Three-index conditions on a few orbitals: chloroform (CHCl₃) with C–H at 1.3 Å, (8e, 8o)

The model geometry is C3v, with these bond lengths in Å: each C–Cl 1.77; C–H 1.09. Angle: Cl1–C–Cl2 110°. From there C–H is set to 1.3 Å, the pieces moving rigidly. H is the Coulomb Hamiltonian of 8 electrons in the 8 natural orbitals of a ¹A′ CASSCF/6-31G solution, with 25 inner orbitals (15 a′, 10 a″) kept full. This finite model is defined by its integrals in double precision, and its lower bounds say nothing about the continuum.

Orbitals (Cs labels; main atomic weights):
1 (a′): σ(C–Cl, C–H); C 2s 52%, Cl 3p 38%
2 (a′): σ(C–Cl1); Cl1 3p 40%, C 2p 39%
3 (a″): σ(C–Cl2, C–Cl3); Cl2/Cl3 3p 60%, C 2p 39%
4 (a′): σ(C–H); C 2p 51%, H 1s 34%
5 (a′): σ*(C–H); H 1s 52%, C 2s 22%
6 (a′): σ*(C–Cl); Cl 3p 44%, C 2p 25%
7 (a′): σ*(C–Cl1); C 2p 51%, Cl1 3p 24%
8 (a″): σ*(C–Cl2, C–Cl3); C 2p 51%, Cl2/Cl3 3p 37%

The determinant Φ with occupations |22220000⟩ lies at −1416.7456 hartree. E is H's lowest singlet eigenvalue, in millihartree (mEh) from there, and −E will be called the correlation energy. On which orbitals must T1 and T2′ be imposed to mend the DQG lower bound?

Energy bounds are rounded outwards (lower ones down, upper ones up). The gaps and percentages that follow come from the printed numbers.

⟨H⟩ is linear in the one- and two-electron density matrices (the moments), so its minimum under conditions that every state obeys is a lower bound, here certified in interval arithmetic. The minimizing moments are called the optimum. With annihilators a, occupations n = a†a and their total N, ⟨B†B⟩ ≥ 0 for any linear combination B of monomials aa (D), a†a† (Q) or a†a (G). For aaa (T1) or a†aa (T2), the three-electron terms cancel in ⟨B†B + BB†⟩ ≥ 0. T2′ is ⟨B†B + CC†⟩ ≥ 0, where C is of type a†aa and B adds single annihilators to it. The moments are spin-invariant, and obey the sum rules ⟨X(N − 8)⟩ = ⟨XS_z⟩ = 0 for X = 1 or a†a.

Full CI (924 ¹A′ functions) gives a state Ψ with the leading weights |22220000⟩ 0.929, |22202000⟩ 0.0087, |20220020⟩ 0.0060, |22020002⟩ 0.0060, |21120011⟩ 0.0052, |11220110⟩ 0.0038 and occupations 1.971, 1.963, 1.963, 1.957, 0.039, 0.038, 0.034, 0.034. Ψ proves E ≤ −111.592 and is numerically exact, so a lower bound's gap to that is its own slack. DQG gives E ≥ −132.7 in 0.3 s, a gap of 21.108 mEh, or 19% of the correlation energy.

Restricted to k orbitals, T1 and T2′ are matrices with one row for each operator, or k(2k² − k + 1) spin-adapted rows. The DQG optimum, with (uncertified) occupations 1.957, 1.957, 1.957, 1.953, 0.045, 0.045, 0.043, 0.043, violates them by over 10⁻⁵ on 5 of the 28 pairs, 40 of the 56 triples and 68 of the 70 quadruples of orbitals. An eigenvalue is the least value of a condition's mean square over B with coefficients of norm 1. Each line below adds the conditions on one of the most violated sets to DQG, or on all sets of a size at once, as separate matrices.
orbitals | rows | lowest eigenvalue | E ≥ | DQG gap closed
{1,7} | 14 | −0.0023 | −132.7 | 0%
{1,8} | 14 | −0.0023 | −132.7 | 0%
{1,4,5} | 48 | −0.011 | −131.55 | 5.4%
{1,4,6} | 48 | −0.0070 | −131.9 | 3.8%
{1,4,7} | 48 | −0.0066 | −132.5 | 0.9%
{1,4,5,6} | 116 | −0.018 | −127.30 | 26%
{1,4,5,7} | 116 | −0.012 | −131.22 | 7.0%
{1,4,5,8} | 116 | −0.012 | −131.34 | 6.4%
{1,2,4,5} | 116 | −0.012 | −131.26 | 6.8%
all pairs | 392 | – | −132.7 | 0%
all triples | 2688 | – | −130.44 | 11%
all quadruples | 8120 | – | −125.68 | 33%

Now grow the best of those quadruples, 1 [σ(C–Cl, C–H)], 4 [σ(C–H)], 5 [σ*(C–H)] and 6 [σ*(C–Cl)], by adding each time the orbital that exposes the lowest eigenvalue. The DQG optimum violates T1 on the set. Take B₁ = a₄↑a₁↓a₁↑, B₂ = a₆↓a₆↑a₁↑ and B₃ = a₆↓a₅↑a₄↑ (braces are anticommutators).
rounded mean of | Ψ | DQG
{B₁†, B₁} = n₁↑n₁↓n₄↑ + (1−n₁↑)(1−n₁↓)(1−n₄↑) = 1 − n₁↑ − n₁↓ − n₄↑ + n₁↑n₁↓ + n₁↑n₄↑ + n₁↓n₄↑ | 0.9577 | 0.9701
{B₂†, B₂} = n₁↑n₆↑n₆↓ + (1−n₁↑)(1−n₆↑)(1−n₆↓) | 0.0125 | 0.0128
{B₃†, B₃} = n₄↑n₅↑n₆↓ + (1−n₄↑)(1−n₅↑)(1−n₆↓) | 0.0048 | 0.0003
{B₁†, B₂} = [n₁↑ + (1−n₁↑)]a†₁↓a†₄↑a₆↓a₆↑ = a†₁↓a†₄↑a₆↓a₆↑ | 0.0387 | 0.0724
{B₁†, B₃} = [n₄↑ + (1−n₄↑)]a†₁↑a†₁↓a₆↓a₅↑ = a†₁↑a†₁↓a₆↓a₅↑ | −0.0102 | 0.0382
{B₂†, B₃} = [n₆↓ + (1−n₆↓)]a†₁↑a†₆↑a₅↑a₄↑ = a†₁↑a†₆↑a₅↑a₄↑ | −0.0047 | −0.0038
For B = B₁ − 4B₂ − 8B₃, the last column gives ⟨B†B + BB†⟩ = 0.9701 + 16×0.0128 + 64×0.0003 − 8×0.0724 − 16×0.0382 − 64×0.0038 = −0.2395, against 1.0177 in Ψ.
The DQG optimum violates T2′ on the set. Take B₁ = a†₆↓a₄↑a₁↑, B₂ = a†₁↓a₆↑a₁↑ and B₃ = a†₁↓a₅↑a₄↑.
rounded mean of | Ψ | DQG
{B₁†, B₁} = n₁↑n₄↑(1−n₆↓) + (1−n₁↑)(1−n₄↑)n₆↓ = n₆↓ + n₁↑n₄↑ − n₁↑n₆↓ − n₄↑n₆↓ | 0.9553 | 0.9676
{B₂†, B₂} = n₁↑(1−n₁↓)n₆↑ + (1−n₁↑)n₁↓(1−n₆↑) | 0.0088 | 0.0054
{B₃†, B₃} = (1−n₁↓)n₄↑n₅↑ + n₁↓(1−n₄↑)(1−n₅↑) | 0.0086 | 0.0027
{B₁†, B₂} = [n₁↑ + (1−n₁↑)]a†₁↓a†₄↑a₆↓a₆↑ = a†₁↓a†₄↑a₆↓a₆↑ | 0.0387 | 0.0724
{B₁†, B₃} = [n₄↑ + (1−n₄↑)]a†₁↑a†₁↓a₆↓a₅↑ = a†₁↑a†₁↓a₆↓a₅↑ | −0.0102 | 0.0382
{B₂†, B₃} = [(1−n₁↓) + n₁↓]a†₁↑a†₆↑a₅↑a₄↑ = a†₁↑a†₆↑a₅↑a₄↑ | −0.0047 | −0.0038
For B = B₁ − 6B₂ − 5B₃, the last column gives ⟨B†B + BB†⟩ = 0.9676 + 36×0.0054 + 25×0.0027 − 12×0.0724 − 10×0.0382 − 60×0.0038 = −0.2493, against 0.8427 in Ψ. With 116 rows on {1,4,5,6} (0.4 s), E ≥ −127.30: 26% of the DQG gap is closed.

Adding orbital 2, 3, 7 or 8 would expose an eigenvalue of −0.0047, −0.0034, −0.0039 or −0.0025, so 2 [σ(C–Cl1)] is next. The previous optimum violates T2′ on the enlarged set. Take B₁ = a†₁↓a₅↑a₂↑, B₂ = a†₂↓a₅↑a₄↑ and B₃ = a†₂↓a₅↑a₁↑.
rounded mean of | Ψ | optimum
{B₁†, B₁} = (1−n₁↓)n₂↑n₅↑ + n₁↓(1−n₂↑)(1−n₅↑) = n₁↓ − n₁↓n₂↑ − n₁↓n₅↑ + n₂↑n₅↑ | 0.0174 | 0.0145
{B₂†, B₂} = (1−n₂↓)n₄↑n₅↑ + n₂↓(1−n₄↑)(1−n₅↑) | 0.0079 | 0.0084
{B₃†, B₃} = n₁↑(1−n₂↓)n₅↑ + (1−n₁↑)n₂↓(1−n₅↑) | 0.0075 | 0.0071
{B₁†, B₂} = [n₅↑ + (1−n₅↑)]a†₂↑a†₂↓a₄↑a₁↓ = a†₂↑a†₂↓a₄↑a₁↓ | −0.0011 | −0.0003
{B₁†, B₃} = −[n₅↑ + (1−n₅↑)]a†₂↑a†₂↓a₁↓a₁↑ = −a†₂↑a†₂↓a₁↓a₁↑ | −0.0042 | −0.0064
{B₂†, B₃} = [(1−n₂↓)n₅↑ − n₂↓(1−n₅↑)]a†₄↑a₁↑ = −(n₂↓ − n₅↑)a†₄↑a₁↑ | 0.0057 | 0.0074
For B = B₁ − 2B₂ + 2B₃, the last column gives ⟨B†B + BB†⟩ = 0.0145 + 4×0.0084 + 4×0.0071 + 4×0.0003 − 4×0.0064 − 8×0.0074 = −0.0071, against 0.0210 in Ψ. With 230 rows on {1,2,4,5,6} (0.6 s), E ≥ −126.66: 29% of the DQG gap is closed.

Adding orbital 3, 7 or 8 would expose an eigenvalue of −0.0065, −0.0094 or −0.0044, so 7 [σ*(C–Cl1)] is next. The previous optimum violates T1 on the enlarged set. Take B₁ = a₂↑a₁↓a₁↑ and B₂ = a₇↓a₇↑a₂↑.
rounded mean of | Ψ | optimum
{B₁†, B₁} = n₁↑n₁↓n₂↑ + (1−n₁↑)(1−n₁↓)(1−n₂↑) = 1 − n₁↑ − n₁↓ − n₂↑ + n₁↑n₁↓ + n₁↑n₂↑ + n₁↓n₂↑ | 0.9605 | 0.9635
{B₂†, B₂} = n₂↑n₇↑n₇↓ + (1−n₂↑)(1−n₇↑)(1−n₇↓) | 0.0035 | 0.0015
{B₁†, B₂} = [n₂↑ + (1−n₂↑)]a†₁↑a†₁↓a₇↓a₇↑ = a†₁↑a†₁↓a₇↓a₇↑ | −0.0257 | −0.0556
In the last column the cross term's size exceeds the Cauchy–Schwarz limit √(0.9635×0.0015) = 0.0380. For B = B₁ + 12B₂, ⟨B†B + BB†⟩ = 0.9635 + 144×0.0015 − 24×0.0556 = −0.1549, against 0.8477 in Ψ.
The previous optimum violates T2′ on the enlarged set. Take B₁ = a†₁↓a₇↑a₅↑, B₂ = a†₅↓a₇↑a₁↑, B₃ = a†₅↓a₅↑a₂↑ and B₄ = a†₇↓a₇↑a₂↑.
rounded mean of | Ψ | optimum
{B₁†, B₁} = (1−n₁↓)n₅↑n₇↑ + n₁↓(1−n₅↑)(1−n₇↑) = n₁↓ − n₁↓n₅↑ − n₁↓n₇↑ + n₅↑n₇↑ | 0.95653 | 0.95804
{B₂†, B₂} = n₁↑(1−n₅↓)n₇↑ + (1−n₁↑)n₅↓(1−n₇↑) | 0.01667 | 0.01372
{B₃†, B₃} = n₂↑n₅↑(1−n₅↓) + (1−n₂↑)(1−n₅↑)n₅↓ | 0.00595 | 0.00640
{B₄†, B₄} = n₂↑n₇↑(1−n₇↓) + (1−n₂↑)(1−n₇↑)n₇↓ | 0.00501 | 0.00399
{B₁†, B₂} = −[n₇↑ + (1−n₇↑)]a†₅↑a†₅↓a₁↓a₁↑ = −a†₅↑a†₅↓a₁↓a₁↑ | 0.02944 | 0.02086
{B₁†, B₃} = [n₅↑ + (1−n₅↑)]a†₅↓a†₇↑a₂↑a₁↓ = a†₅↓a†₇↑a₂↑a₁↓ | 0.02984 | 0.04047
{B₁†, B₄} = [n₇↑ + (1−n₇↑)]a†₅↑a†₇↓a₂↑a₁↓ = a†₅↑a†₇↓a₂↑a₁↓ | −0.01986 | −0.03327
{B₂†, B₃} = [(1−n₅↓) + n₅↓]a†₁↑a†₇↑a₅↑a₂↑ = a†₁↑a†₇↑a₅↑a₂↑ | 0.00634 | 0.00779
{B₂†, B₄} = −[n₇↑ + (1−n₇↑)]a†₁↑a†₇↓a₅↓a₂↑ = −a†₁↑a†₇↓a₅↓a₂↑ | −0.00316 | −0.00450
{B₃†, B₄} = [n₂↑ + (1−n₂↑)]a†₅↑a†₇↓a₇↑a₅↓ = a†₅↑a†₇↓a₇↑a₅↓ | −0.00149 | −0.00114
For B = B₁ + 10B₂ − 13B₃ + 11B₄, the last column gives ⟨B†B + BB†⟩ = 0.95804 + 100×0.01372 + 169×0.00640 + 121×0.00399 + 20×0.02086 − 26×0.04047 − 22×0.03327 − 260×0.00779 − 220×0.00450 + 286×0.00114 = −0.16189, against 1.69387 in Ψ. With 402 rows on {1,2,4,5,6,7} (1.5 s), E ≥ −121.52: 53% of the DQG gap is closed.

Adding orbital 3 or 8 would expose an eigenvalue of −0.0047 or −0.0049, so 8 [σ*(C–Cl2, C–Cl3)] is next. The previous optimum violates T2′ on the enlarged set. Take B₁ = a†₂↓a₇↑a₂↑, B₂ = a†₆↓a₇↑a₆↑, B₃ = a†₈↓a₈↑a₇↑ and B₄ = a†₅↓a₇↑a₅↑.
rounded mean of | Ψ | optimum
{B₁†, B₁} = n₂↑(1−n₂↓)n₇↑ + (1−n₂↑)n₂↓(1−n₇↑) = n₂↓ − n₂↑n₂↓ + n₂↑n₇↑ − n₂↓n₇↑ | 0.00501 | 0.00554
{B₂†, B₂} = n₆↑(1−n₆↓)n₇↑ + (1−n₆↑)n₆↓(1−n₇↑) | 0.00666 | 0.00552
{B₃†, B₃} = n₇↑n₈↑(1−n₈↓) + (1−n₇↑)(1−n₈↑)n₈↓ | 0.00696 | 0.00482
{B₄†, B₄} = n₅↑(1−n₅↓)n₇↑ + (1−n₅↑)n₅↓(1−n₇↑) | 0.00395 | 0.00364
{B₁†, B₂} = [n₇↑ + (1−n₇↑)]a†₂↑a†₆↓a₆↑a₂↓ = a†₂↑a†₆↓a₆↑a₂↓ | 0.00110 | 0.00147
{B₁†, B₃} = −[n₇↑ + (1−n₇↑)]a†₂↑a†₈↓a₈↑a₂↓ = −a†₂↑a†₈↓a₈↑a₂↓ | −0.00089 | −0.00157
{B₁†, B₄} = [n₇↑ + (1−n₇↑)]a†₂↑a†₅↓a₅↑a₂↓ = a†₂↑a†₅↓a₅↑a₂↓ | 0.00052 | 0.00082
{B₂†, B₃} = −[n₇↑ + (1−n₇↑)]a†₆↑a†₈↓a₈↑a₆↓ = −a†₆↑a†₈↓a₈↑a₆↓ | 0.00379 | 0.00320
{B₂†, B₄} = [n₇↑ + (1−n₇↑)]a†₅↓a†₆↑a₆↓a₅↑ = a†₅↓a†₆↑a₆↓a₅↑ | −0.00123 | −0.00180
{B₃†, B₄} = −[n₇↑ + (1−n₇↑)]a†₅↓a†₈↑a₈↓a₅↑ = −a†₅↓a†₈↑a₈↓a₅↑ | 0.00149 | 0.00185
For B = B₁ − B₂ + B₃ − B₄, the last column gives ⟨B†B + BB†⟩ = 0.00554 + 0.00552 + 0.00482 + 0.00364 − 2×0.00147 − 2×0.00157 − 2×0.00082 − 2×0.00320 − 2×0.00180 − 2×0.00185 = −0.00190, against 0.00454 in Ψ. With 644 rows on {1,2,4,5,6,7,8} (2.3 s), E ≥ −119.02: 65% of the DQG gap is closed.

Orbital 3 [σ(C–Cl2, C–Cl3)] comes last. With 968 rows on {1,2,3,4,5,6,7,8} (5.1 s), E ≥ −112.225: 97% of the DQG gap is closed, and 0.633 mEh (0.57% of the correlation energy) is left.

Leaving one orbital out loses part of the full gain, from DQG to T1 and T2′ on all orbitals:
orbital | occupation in Ψ | E ≥ | share of the full gain lost
1 [σ(C–Cl, C–H)] | 1.971 | −123.34 | 54%
2 [σ(C–Cl1)] | 1.963 | −119.73 | 37%
3 [σ(C–Cl2, C–Cl3)] | 1.963 | −119.02 | 33%
4 [σ(C–H)] | 1.957 | −119.90 | 37%
5 [σ*(C–H)] | 0.039 | −121.51 | 45%
6 [σ*(C–Cl)] | 0.038 | −120.71 | 41%
7 [σ*(C–Cl1)] | 0.034 | −119.80 | 37%
8 [σ*(C–Cl2, C–Cl3)] | 0.034 | −119.21 | 34%

So 6 of the 8 orbitals, with 42% of the rows, bring 55% of what all 8 gain.